Searching for the best lower bound from a fixed number of operators: 6 electrons in 5 orbitals of the molecule CC(C)CCl

The molecule C₄H₉Cl (SMILES CC(C)CCl, with its heavy atoms numbered from the left). Bond lengths in Å: C2–C4 1.53; C4–Cl 1.78. We keep 6 electrons in 5 localized RHF/6-31G orbitals, and freeze the other 44. Filled in the mean field: 1 = σ(C2–C4), 2 = σ(C4–Cl), 3 = p(Cl). Empty: 4 = σ*(C4–Cl), 5 = σ*(C2–C4).

Let a_p and b_p remove an up and a down electron from orbital p, and E_pq = a_p†a_q + b_p†b_q. Then H = Σ h_pq E_pq + ½ Σ (pq|rs) (E_pq E_rs − δ_qr E_ps) is defined by these rounded integrals, with h_pq = h_qp and (pq|rs) = (qp|rs) = (rs|pq). Any others are set to zero. That can drop small repulsion integrals, apart from their mean field, which we add to h. With that and the rounding, this H is only a model of the active space. Energies are in millihartree.
h11 = −2630, h22 = −2884, h33 = −2282, h44 = −2156, h55 = −1662, h12 = −140, h13 = −54, h14 = −76, h15 = 203, h23 = −28, h24 = −31, h25 = 30, h35 = 1, h45 = 68
(11|11) = 691, (11|22) = 365, (11|33) = 237, (11|44) = 415, (11|55) = 627, (22|22) = 591, (22|33) = 431, (22|44) = 524, (22|55) = 356, (33|33) = 525, (33|44) = 380, (33|55) = 233, (44|44) = 535, (44|55) = 407, (55|55) = 621
(12|12) = 14, (14|14) = 23, (15|15) = 153, (23|23) = 30, (24|24) = 134, (25|25) = 12, (34|34) = 16, (35|35) = 3, (45|45) = 23
(11|12) = 9, (11|13) = −9, (11|14) = −2, (11|15) = −8, (11|23) = 14, (11|24) = 109, (11|25) = −26, (11|35) = −20, (11|45) = −3, (22|12) = 23, (22|13) = 11, (22|14) = 27, (22|15) = −76, (22|24) = −2, (22|25) = −2, (22|35) = 2, (22|45) = −14, (33|12) = 7, (33|13) = 5, (33|14) = 17, (33|15) = −27, (33|24) = −94, (33|25) = 6, (33|34) = 2, (33|35) = 21, (33|45) = −13, (44|12) = 17, (44|13) = 6, (44|14) = 15, (44|15) = −100, (44|24) = 57, (44|45) = −2, (55|12) = 5, (55|13) = −9, (55|14) = −4, (55|15) = 14, (55|23) = 10, (55|24) = 106, (55|25) = −22, (55|35) = −20
(12|13) = 2, (12|14) = 16, (12|15) = −12, (12|23) = 7, (12|24) = 8, (12|25) = −10, (12|45) = −15, (13|14) = 2, (13|15) = −8, (14|15) = −5, (14|23) = 4, (14|25) = −13, (14|45) = −21, (15|23) = 3, (15|24) = −43, (15|25) = −6, (15|35) = −6, (15|45) = −5, (23|25) = −5, (23|34) = −20, (23|35) = 2, (23|45) = −6, (24|25) = −8, (24|35) = −13, (24|45) = 7, (25|45) = 15

E₀ is the lowest energy of this finite-basis H for 6 electrons with total spin 0. ⟨H⟩ is linear in the moments γ_pq = ⟨E_pq⟩ and Γ(pq|rs) = ⟨E_pq E_rs⟩ − δ_qr γ_ps, the spin-free one- and two-electron reduced density matrices (RDMs). As H is real, we can take the state to be real, with γ_pq = γ_qp and Γ(pq|rs) = Γ(rs|pq) = Γ(qp|sr). Minimizing ⟨H⟩ over all values of the moments that meet a chosen set of necessary conditions is a semidefinite program, and gives a lower bound (the variational 2-RDM method, or bootstrap).

Our operators are the excitations E_pq, the triplet excitations M_pq = √6 b_p†a_q, the singlet pairs S_pq = b_q a_p + b_p a_q, the triplet pairs T_pq = √6 a_q a_p, the hole pairs S† and T†, and c_p = √2 a_p and c†. The square roots only clear fractions. Averaging a state over all directions of its spin leaves γ and Γ unchanged, so we always do so, for trial states too. Then γ and Γ determine the averages of our operators' products. Normal ordering gives
⟨E_pq†E_rs⟩ = δ_pr γ_qs + Γ(qp|rs)

The N-representability conditions that we impose are:
- Sum rules, two for the number of electrons and one for the total spin: Σ γ_pp = 6, Σ_r Γ(pq|rr) = 5γ_pq and Σ_r Γ(pr|rq) = −γ_pq.
- Box bounds: 0 ≤ γ_pp ≤ 2, 0 ≤ Γ(pp|qq) ≤ 4, and any other γ is within ±1 and Γ within ±2.
- ⟨A†A⟩ ≥ 0 for each single operator A above.
- The square O†O has ⟨O†O⟩ ≥ 0 for every real combination O of the operators in a chosen basis, so that their moment matrix ⟨A†B⟩ is positive semidefinite. It has a block for each type of operator, and the constant 1 counts as type E. Complete blocks give the P (S, T), Q (S†, T†) and G (E, M) conditions.

This H is small enough to diagonalize, so we do that first. To make a trial state, we take the main kets of the exact lowest state, and optimize and round their amplitudes. This trial state, which we don't normalize, gives an upper bound. In its kets, pq creates the singlet pair a_p†b_q† + a_q†b_p†, and pp creates a_p†b_p†.
ψ = 500|11 22 33⟩ − 47|11 33 44⟩ − 42|22 33 55⟩ − 6|11 22 44⟩ − 6|12 33 45⟩ − 6|22 33 44⟩ + 5|15 24 33⟩ + 4|11 24 33⟩ + 4|33 44 55⟩ + 3|11 24 35⟩ − 3|12 33 44⟩ − 3|12 33 55⟩ − 3|13 22 55⟩ − 3|14 22 33⟩ + 2|11 33 45⟩ − 2|11 33 55⟩
Its energy is U ≈ −9770.284, and its correlation energy, counted from its first ket, is 29. The orbitals hold 1.98, 1.98, 2.00, 0.02 and 0.02 electrons. By the gap we mean U minus the lower bound, and by a gain or loss a rise or fall of the lower bound. We also solve with complete blocks beforehand, and use that bound and E₀ to judge our progress and decide when to stop.

We start with these operators in the basis:
Complete blocks: M, S
The bound is then −9836.7.

We may add 11 operators, and want the smallest gap. We first choose them greedily. At each step we look for single operators or small groups that would rule out the current minimizer, and shortlist them, mainly by cheap estimates that use ψ. We try each candidate by solving again, and keep the one that raises the bound most per operator. Those that we show or work through are picked afterwards: the winner, and a sample that favours large gains and violations. Choices are made before rounding, and ties or very near ties are broken arbitrarily. Gains, losses and computed bounds follow from the rounded gaps, so a very small gain or loss shows as zero. Moments, matrix entries, weights and other diagnostics are each rounded from unrounded values, so they can disagree in the last digits, or show as zero when small. Numbers are computed in floating point unless they are called proved. Proved bounds are rounded outwards, and the windows between them come from the printed numbers, as do percentages. By the minimizer we mean the optimal moments, taken near their analytic centre if they aren't unique.

The dual solution is a certificate: it writes ⟨H⟩ as the bound plus nonnegative terms, such as weighted squares. A term's slack is its value in ψ, so the slacks add up to the gap and show where the bound, or ψ, falls short. In a tight certificate, an operator's square can therefore have a large weight only if the operator nearly annihilates ψ. A certificate's split into squares isn't unique, so squares that we quote in different places can come from different splits. If a square averages to −v at the minimizer, forcing it up to zero should raise the bound by about kv²/2, where k is its stiffness. A new operator often gains more than that, since it allows other squares too. One extra solve gives the stiffness of every square: 1/k = gᵀ(∇²Φ)⁻¹g, where g is the gradient of that average with respect to the independent moments, and Φ = −μ Σ log det is the interior-point solver's barrier, summed over the blocks and scalar inequalities, at the central path's point with μ = gap/200.

Step 1. The gap is 66.4. We try 22 candidates, and show 7.
add | lowest eigenvector of the enlarged matrix | eigenvalue −v | eigenvector's square in ψ | k | kv²/2 | gain
E11, E24, E33 | 0.7 E24 − 0.5 E33 + 0.5 E11 | −0.45 | 0.023 | 170 | 17 | 23.4
S11†, S15† | 0.7 S11† + 0.7 S15† | −0.19 | 0.016 | 330 | 6.0 | 9.5
S22†, S24†, S33† | 0.7 S33† − 0.6 S24† + 0.4 S22† | −0.35 | 0.006 | 260 | 16 | 10.7
S22†, S33†, S44† | 0.8 S33† + 0.6 S22† + 0.2 S44† | −0.35 | 0.092 | 200 | 12 | 10.0
S24†, S33† | 0.7 S24† − 0.7 S33† | −0.28 | 0.001 | 450 | 18 | 10.5
T23†, T25† | 0.8 T23† + 0.6 T25† | −0.19 | 0.023 | 150 | 2.7 | 2.7
T23†, T34† | 0.7 T23† + 0.7 T34† | −0.79 | <0.001 | 54 | 17 | 29.0
We keep T23† and T34†. Since T34† puts an electron into the nearly full p(Cl), it nearly annihilates ψ, and its square averages to only 0.0004 there. The new certificate has T34† in the square of T23† + 0.93 T34†, with weight 78, and its cross terms with T34† supply −145 of the coefficient −188 of Γ(24|33) in ⟨H⟩.

Step 2. The gap is 37.4. We try 22 candidates, and show 8.
Terms with most slack, taking at most one from each block: the square of M25 − 0.47 M45 − 0.22 M24 + 0.16 M21 + … with weight 106 has 11.
The minimizer has Γ(15|24) = 0.52 (0.06 in ψ; coefficient −86 in ⟨H⟩, counting every term with this moment). For A = E15, B = E24, C = E42 and D = E51,
⟨A†A⟩ = γ55 + Γ(15|51) = 0.05
⟨A†B⟩ = Γ(15|42) = 0.02, ⟨B†B⟩ = γ44 + Γ(24|42) = 0.05
⟨A†C⟩ = Γ(15|24) = 0.52, ⟨B†C⟩ = Γ(24|24) = −0.29, ⟨C†C⟩ = γ22 + Γ(24|42) = 1.92
⟨A†D⟩ = Γ(15|15) = −0.28, ⟨B†D⟩ = Γ(15|24) = 0.52, ⟨C†D⟩ = Γ(15|42) = 0.02, ⟨D†D⟩ = γ11 + Γ(15|51) = 1.95
So O = A − B − 0.4C + 0.4D has ⟨O†O⟩ = −0.62, against 0.31 in ψ.
Adding E15, E24, E42 and E51 would give the enlarged matrix the lowest eigenvalue −0.27, whose eigenvector's square has stiffness 270, which suggests a gain of 10. They gain 18.9.
Other candidates:
add | eigenvector | −v | in ψ | k | kv²/2 | gain
E11, E33, E44, E55 | 0.6 E11 − 0.6 E33 + 0.5 E55 − 0.2 E44 | −0.029 | 0.0029 | 3500 | 1.5 | 1.7
E11, E33, E55 | 0.6 E33 − 0.6 E11 − 0.4 E55 | −0.021 | 0.0020 | 5300 | 1.2 | 1.3
S11†, S55† | S11† + 0.1 S55† | −0.075 | 0.013 | 2000 | 5.6 | 3.7
S22†, S33†, S44† | 0.8 S33† + 0.6 S22† + 0.2 S44† | −0.16 | 0.041 | 380 | 4.9 | 2.7
T14† | 0.7 T34† + 0.7 T14† − 0.2 T23† | −0.032 | 0.019 | 280 | 0.1 | 0.3
T14†, T25† | 0.7 T14† + 0.5 T25† + 0.5 T34† + … | −0.056 | 0.055 | 470 | 0.7 | 1.7
T45† | T23† − 0.09 T45† − 0.04 T34† | −0.037 | 0.040 | 830 | 0.6 | 1.3
We keep E15, E24, E42 and E51. To see why E15 and E51 go together, note that E15|22 33 55⟩ = E51|11 22 33⟩. These kets have amplitudes −42 and 500 in ψ, so they cancel in E15 + 0.084 E51. Its square averages to 0.0022 in ψ, against 0.016 for E15 alone. The new certificate has E51 in the square of E15 − 0.65 E24 + 0.16 E51 − 0.13 E42, with weight 133, and its cross terms with E51 supply −27 of the coefficient −86 of Γ(15|24) in ⟨H⟩.

Step 3. The gap is 18.52. We try 36 candidates, and show 9.
Slack in each block or other part of the certificate, leaving out any that rounds to zero: single operators 2.9, E 1.3, M 13.0, S 1.2, T† 0.1.
Terms with most slack: the square of M25 − 0.6 M34 − 0.51 M24 − 0.46 M14 + … with weight 33 has 3.7; the square of S11† with weight 66 has 1.9.
The minimizer has Γ(15|15) = −0.24 (−0.17 in ψ; coefficient 153 in ⟨H⟩) and Γ(15|42) = −0.026 (−0.011 in ψ; coefficient −86 in ⟨H⟩). For A = E15, B = E12, C = E24 and D = E51,
⟨A†A⟩ = γ55 + Γ(15|51) = 0.0356
⟨A†B⟩ = γ25 + Γ(12|51) = 0.0125, ⟨B†B⟩ = γ22 + Γ(12|21) = 0.024
⟨A†C⟩ = Γ(15|42) = −0.0256, ⟨B†C⟩ = Γ(12|42) = −0.006, ⟨C†C⟩ = γ44 + Γ(24|42) = 0.035
⟨A†D⟩ = Γ(15|15) = −0.243, ⟨B†D⟩ = Γ(12|15) = 0.004, ⟨C†D⟩ = Γ(15|24) = 0.105, ⟨D†D⟩ = γ11 + Γ(15|51) = 1.96
So O = A − 0.4B + 0.3C + 0.1D has ⟨O†O⟩ = −0.0044, against 0.0044 in ψ.
Adding E12 would give eigenvalue −0.0037 and stiffness 3800, so we expect 0.03. It gains 0.10.
Other candidates:
add | eigenvector | −v | in ψ | k | kv²/2 | gain
E11 | E24 + 0.1 E42 + 0.1 E15 − 0.04 E11 + … | −0.0049 | 0.0055 | 16000 | 0.19 | 0.44
E22 | E24 + 0.1 E15 + 0.1 E42 − 0.04 E22 + … | −0.0049 | 0.0053 | 16000 | 0.19 | 0.43
E35 | 0.8 E35 − 0.5 E24 − 0.2 E42 + 0.2 E15 + … | −0.10 | 0.048 | 460 | 2.3 | 3.93
E53 | E24 − 0.2 E53 + 0.1 E42 + 0.07 E15 + … | −0.066 | 0.058 | 950 | 2.1 | 4.57
S11†, S55† | S11† + 0.1 S55† | −0.060 | 0.0064 | 4100 | 7.4 | 5.58
S22†, S33†, S44† | 0.7 S33† + 0.7 S22† + 0.1 S44† | −0.084 | 0.013 | 580 | 2.0 | 1.94
T14, T15, T25 | 0.8 T15 + 0.5 T14 − 0.4 T25 | −0.032 | 0.011 | 540 | 0.28 | 0.41
T13† | 0.7 T13† − 0.6 T23† − 0.4 T34† | −0.035 | 0.0001 | 620 | 0.38 | 0.62
We keep E53, which moves an electron from p(Cl) to σ*(C2–C4).

Step 4. The gap is 13.95. We try 35 candidates, and show 9.
The minimizer has Γ(33|55) = 0.067 (0.03 in ψ), Γ(11|11) = 1.933 (1.98 in ψ), Γ(33|33) = 1.958 (2.00 in ψ), γ11 = 1.966, γ33 = 1.979, γ55 = 0.036, Γ(11|33) = 3.908, Γ(11|55) = 0.004 and Γ(55|55) = 0.030. For O = E11 − E33 + 0.8 E55,
⟨O†O⟩ = [γ11 + Γ(11|11)] + [γ33 + Γ(33|33)] + 0.64[γ55 + Γ(55|55)] − 2Γ(11|33) + 1.6Γ(11|55) − 1.6Γ(33|55) = 3.899 + 3.937 + 0.042 − 7.816 + 0.006 − 0.107 = −0.039, against 0.0032 in ψ.
Adding E11, E33 and E55 would give eigenvalue −0.025 and stiffness 5700, so we expect 1.8. They gain 4.82, and separately they gain 0.64, 0.68 and 0.75.
Other candidates:
add | eigenvector | −v | in ψ | k | kv²/2 | gain
E14 | 0.8 E15 − 0.6 E14 + 0.09 E51 + 0.08 E24 + … | −0.018 | 0.0025 | 1800 | 0.29 | 0.54
E33 | E24 + 0.1 E42 + 0.08 E15 − 0.04 E33 + … | −0.0071 | 0.0092 | 15000 | 0.38 | 0.68
E33, E55 | 0.9 E24 + 0.3 E55 + 0.1 E42 − 0.05 E33 + … | −0.014 | 0.012 | 7600 | 0.74 | 1.51
S11†, S55† | S11† + 0.1 S55† | −0.057 | 0.0056 | 4000 | 6.5 | 5.03
S22†, S33†, S44† | 0.7 S22† + 0.7 S33† + 0.1 S44† | −0.10 | 0.014 | 680 | 3.4 | 2.96
T12† | 0.8 T23† + 0.4 T12† − 0.4 T34† | −0.0024 | 0.00013 | 490 | <0.01 | 0.01
T13† | 0.7 T13† − 0.6 T23† − 0.3 T34† | −0.042 | 0.0001 | 680 | 0.60 | 0.94
T15† | 0.7 T15† − 0.6 T34† − 0.3 T23† | −0.012 | 0.0014 | 960 | 0.07 | 0.13
We keep S11† and S55†. Note that S11†|22 33 55⟩ = S55†|11 22 33⟩. These kets have amplitudes −42 and 500 in ψ, so they cancel in S11† + 0.084 S55†. Its square averages to 0.00058 in ψ, against 0.029 for S11† alone. The new certificate has S55† in the square of S11† + 0.09 S55†, with weight 150, and its cross terms with S55† supply 56 of the coefficient 153 of Γ(15|15) in ⟨H⟩.

Step 5. The gap is 8.92. We try 47 candidates, and show 9.
Slack by part: single operators 0.8, E 1.4, M 5.3, S 1.2, S† 0.1, T† 0.1.
Terms with most slack: the square of M14 − 0.83 M12 + 0.74 M45 + 0.73 M54 + … with weight 21 has 1.8; the square of E24 − 0.25 E15 + 0.13 E42 − 0.08 E51 + … with weight 273 has 1.3; the square of S15 + 0.4 S45 + 0.3 S55 − 0.27 S24 + … with weight 142 has 0.6.
The minimizer has Γ(15|24) = 0.11 (0.06 in ψ; coefficient −86 in ⟨H⟩) and Γ(15|52) = −0.006 (−0.001 in ψ; coefficient −12 in ⟨H⟩). For A = E15, B = E25, C = E51 and D = E42,
⟨A†A⟩ = γ55 + Γ(15|51) = 0.0236
⟨A†B⟩ = Γ(15|52) = −0.0065, ⟨B†B⟩ = γ55 + Γ(25|52) = 0.0114
⟨A†C⟩ = Γ(15|15) = −0.184, ⟨B†C⟩ = Γ(15|25) = 0.015, ⟨C†C⟩ = γ11 + Γ(15|51) = 1.97
⟨A†D⟩ = Γ(15|24) = 0.113, ⟨B†D⟩ = Γ(24|25) = 0.021, ⟨C†D⟩ = Γ(15|42) = −0.02, ⟨D†D⟩ = γ22 + Γ(24|42) = 1.96
So O = A + 0.5B + 0.1C − 0.06D has ⟨O†O⟩ = −0.0032, against 0.0023 in ψ.
Adding E25 would give eigenvalue −0.0030 and stiffness 6000, so we expect 0.03. It gains 0.09.
Other candidates:
add | eigenvector | −v | in ψ | k | kv²/2 | gain
E21, E45 | 0.7 E45 + 0.5 E15 − 0.5 E21 + 0.1 E24 + … | −0.021 | 0.0052 | 3800 | 0.84 | 1.10
E22 | E24 + 0.1 E42 − 0.05 E51 − 0.04 E22 + … | −0.0058 | 0.0076 | 16000 | 0.27 | 0.52
S13† | 0.9 S11† − 0.4 S13† + 0.09 S55† | −0.0027 | 0.0010 | 6700 | 0.02 | 0.08
S22†, S44† | 0.7 S11† + 0.7 S22† + 0.1 S44† + 0.07 S55† | −0.042 | 0.0053 | 890 | 0.78 | 0.97
S33†, S44† | 0.7 S33† + 0.7 S11† + 0.07 S44† + 0.06 S55† | −0.022 | 0.011 | 1400 | 0.34 | 0.99
T13† | 0.7 T23† − 0.6 T13† + 0.5 T34† | −0.018 | 0.0002 | 660 | 0.11 | 0.30
T15†, T24† | 0.7 T24† − 0.6 T15† − 0.2 T34† − 0.07 T23† | −0.026 | 0.0005 | 880 | 0.30 | 0.36
T24† | 0.7 T24† − 0.6 T34† − 0.4 T23† | −0.015 | 0.0005 | 650 | 0.07 | 0.11
We keep E21 and E45. Since E21 puts an electron into the nearly full σ(C4–Cl), it nearly annihilates ψ, and its square averages to only 0.020 there. The new certificate has E21 in the square of E45 − 0.83 E21 + 0.61 E15 + 0.05 E51 + …, with weight 48, and its cross terms with E21 supply −3.9 of the coefficient −24 of Γ(12|51) in ⟨H⟩.

With 11 operators added, the bound is −9778.10 and the gap is 7.82.

Later choices can make earlier ones redundant, so we next try swaps. We take out each of the added operators in turn, try up to 20 likely others in its place, and list the best of them. For up to seven rounds we make the best swap, unless it gains very little. After the first round, a table may show only the best swap and a random sample of the others.

Swap 1. The gap is 7.82.
take out | gap without it | put in | gap then
E15 | 12.42 | E33 | 11.52
E21 | 8.66 | E33 | 8.14
E24 | 17.56 | E35 | 14.84
E42 | 18.39 | E44 | 17.75
E45 | 8.79 | S44† | 8.21
E51 | 15.92 | E35 | 14.71
E53 | 11.00 | E35 | 8.56
S11† | 13.35 | T13† | 12.67
S55† | 13.35 | T13† | 12.67
T23† | 37.0 | S15† | 22.11
T34† | 37.0 | S15† | 22.11
These swaps would gain very little, if anything, so we stop.

A greedy search favours the blocks that it has already opened. So for each block that lacks more than 5 operators at the start, we also try filling it first, and using the others only once it stops gaining. In both stages we undo any last steps that gain little per operator. These are the operators picked, with the gap after each:
Block E first: E11, E24 and E33 → 43.0; E51 → 32.5; E42 → 21.58; E55 → 16.79; E53 → 12.35; E15 → 9.15; the constant → 6.04; E35 → 5.27; E21 → 5.03.
Block S† first: S11† and S55† → 55.7; S15† → 42.3; S24† and S33† → 37.6; S14† → 36.7; S13†, S22† and S44† → 34.7; S25† → 33.8; S12† → 32.9.
Block T first: T12, T14, T25 and T45 → 61.9; T34 → 60.2; T23† and T34† → 36.6; E15, E24, E42 and E51 → 18.52.
Block T† first: T23† and T34† → 37.4; T45† → 36.1; T14† and T25† → 34.3; T12† → 33.5; E15, E24, E42 and E51 → 15.12; E53 → 13.52.
We also try a beam search, with a tighter shortlist. It extends each basis by only its most promising candidates, and keeps the best four such bases of each size, counting those with equal gaps as one. It picks these, with the gap after each: T23† and T34† → 37.4; E15, E24, E42 and E51 → 18.52; E53 → 13.95; E33 → 13.27; S11† and S55† → 8.38; S44† → 7.66.

We can also work downwards, by completing blocks and then repeatedly dropping the new operators that the certificate needs least, until few enough are left:
blocks completed | new operators | gap with them all | left after pruning | gap
E | 26 | 2.816 | 1, E11, E12, E15, E21, E24, E42, E45, E51, E53, E55 | 5.56
all | 71 | 1.098 | 1, E11, E15, E21, E24, E42, E51, E53, E55, S11†, S55† | 6.25
We also try completing block S†, but even that doesn't beat the greedy choice, so we don't prune it.

The best choice that we kept is the constant, E11, E15, E21, E24, E33, E35, E42, E51, E53 and E55, with a gap of 5.03 against the greedy 7.82. It has 6 operators in common with the greedy choice.

Completing every block, which gives all of P, Q and G, would leave a gap of 1.098. Adding the T1 and T2 conditions as well, ⟨O†O + OO†⟩ ≥ 0 for every cubic O, would leave 0.137.

The sum-of-squares certificate for the conditions that we chose, rounded to rational numbers and verified in exact arithmetic, proves E₀ ≥ −9775.32. These are some of its main squares:
weight | operator | slack
351 | E15 + 0.18 E35 + 0.12 E55 − 0.44 + … | 0.2
321 | E11 + 0.97 E55 + 0.27 E24 − 1.94 + … | 0.3
271 | E24 − 0.33 E33 + 0.1 E42 + 0.64 + … | 0.2
121 | M15 + 0.14 M25 + 0.12 M12 + 0.1 M45 + … | 0.4
72 | S44 + 0.32 S55 + 0.14 S24 + 0.11 S22 + … | 0.5
61 | M24 − 0.44 M44 − 0.41 M11 − 0.33 M55 + … | 0.3
The sum E11 + E55 counts the electrons in σ(C2–C4) and σ*(C2–C4) together, and that number fluctuates much less than its parts: its variance is 0.0011 in ψ, against 0.030 for E11 alone.

With the trial state, we have proved −9775.32 ≤ E₀ ≤ −9770.28, a window of 5.04, or 17% of ψ's correlation energy. Our earlier diagonalization gave E₀ ≈ −9770.42, so the lower bound is off by 4.90 and the upper by 0.14.